First stop band for sound in a laminate of five layers

Longitudinal waves cross an infinite laminate of period 1, obeying −(p u′)′ = λ w u with λ = (2πν)². Its layers have thicknesses d = 0.2, 0.2, 0.5, 0.05 and 0.05, moduli p = 4, 20, 20, 1 and 4, and densities w = 8, 2, 8, 3 and 5. Bound the frequencies ν₁ and ν₂ at the edges of the first gap.

Bounds are rounded outwards (lower ones down, upper ones up). Percentages come from the printed numbers, and those after “at least” are rounded down.

The edges are the two lowest antiperiodic eigenvalues λⱼ = 1/xⱼ, and by Hadamard's theorem the period's transfer matrix has (2 + tr T)/4 = Π(1 − λxⱼ). A layer with r = d/p, m = wd and φ² = λrm multiplies (u, pu′) by [[cos φ, r sin φ/φ], [−λm sin φ/φ, cos φ]]. The running product T is a power series with exact rational coefficients, shown here cut short and rounded:

through layer | r | m | T₁₁ | T₁₂ | T₂₁ | T₂₂
1 | 0.05 | 1.6 | 1 − 0.04λ + 0.00026667λ² | 0.05 − 0.00066667λ | −1.6λ + 0.021333λ² | 1 − 0.04λ + 0.00026667λ²
2 | 0.01 | 0.4 | 1 − 0.058λ + 0.00057133λ² | 0.06 − 0.0011733λ | −2λ + 0.0408λ² | 1 − 0.062λ + 0.00062733λ²
3 | 0.025 | 4 | 1 − 0.158λ + 0.0057413λ² | 0.085 − 0.00614λ | −6λ + 0.43947λ² | 1 − 0.352λ + 0.012837λ²
4 | 0.05 | 0.15 | 1 − 0.46175λ + 0.028685λ² | 0.135 − 0.024121λ | −6.15λ + 0.48585λ² | 1 − 0.3685λ + 0.015097λ²
5 | 0.0125 | 0.25 | 1 − 0.54019λ + 0.035520λ² | 0.1475 − 0.028945λ | −6.4λ + 0.61103λ² | 1 − 0.40381λ + 0.021721λ²

The full, unrounded product has
(2 + tr T)/4 ≈ 1 − 0.236 λ + 0.0143101 λ² − 0.000325829 λ³ + 3.87542×10⁻⁶ λ⁴ − 2.83163×10⁻⁸ λ⁵ + …

The xⱼ are the Green's operator's eigenvalues, all positive, and Newton's identities give its traces sₙ = Σ xⱼⁿ:
s₁ = Σr Σm/4 = 0.1475×6.4/4 = 0.236
s₂ ≈ 0.236 s₁ − 0.0143101 × 2 ≈ 0.0270758
s₃ ≈ 0.236 s₂ − 0.0143101 s₁ + 0.000325829 × 3 ≈ 0.00399019
s₄ ≈ 0.236 s₃ − 0.0143101 s₂ + 0.000325829 s₁ − 3.87542×10⁻⁶ × 4 ≈ 0.000615621
s₅ ≈ 0.236 s₄ − 0.0143101 s₃ + 0.000325829 s₂ − 3.87542×10⁻⁶ s₁ + 2.83163×10⁻⁸ × 5 ≈ 9.62356×10⁻⁵

Since x₁ ≤ s₁, ν₁ ≥ 0.327 (Lyapunov, Krein). The ratio sₙ/sₙ₋₁ bounds x₁ from below, being a weighted mean of the xⱼ. Likewise the roots of (s₃ − xs₂)(s₅ − xs₄) = (s₄ − xs₃)² are Ritz values, and bound x₁ and x₂ from below. From these s₂ to s₅, x² − 0.19980x + 0.0067073 ≈ 0, so x₁ ≥ 0.15710 and x₂ ≥ 0.0426. Each leaves less of s₅ for the other: x₁⁵ + x₂⁵ ≤ s₅, with x₂ ≤ x₁, gives x₁ ≤ 0.15724 and x₂ ≤ 0.0559. The exact traces confirm all four. Without rounding, in terms of ν = 1/(2π√x), and ending at other traces, against a true gap of about 0.3323 (uncertified, from the roots of 2 + tr T):

last trace | ν₁ | ν₂ | share of the gap proved
1 | ≥ 0.327 | ≥ 0.463 | none
2 | [0.392, 0.470] | ≥ 0.466 | none
3 | [0.399, 0.415] | ≥ 0.523 | 32.5%
4 | [0.4010, 0.4036] | [0.585, 1.050] | 54.6%
5 | [0.40137, 0.40154] | [0.674, 0.771] | 82.0%
6 | [0.4014098, 0.4014188] | [0.718, 0.740] | 95.3%
7 | [0.4014119, 0.4014125] | [0.7307, 0.7348] | 99.1%
8 | [0.4014120, 0.4014121] | [0.73313, 0.73393] | 99.8%
9 | [0.4014120, 0.4014121] | [0.73360, 0.73376] | 99.97%

Nine traces take 33 ms and forbid 0.4014121 < ν < 0.73360, a band 59% as wide as its central frequency. By their upper bounds, the two edges supply at least 66% and 19% of s₁, and 97% and 2.6% of s₃. The travel time is Σ√(rm) ≈ 0.283 + 0.0632 + 0.316 + 0.0866 + 0.0559, so Bragg's condition gives ν ≈ 0.621, inside the gap.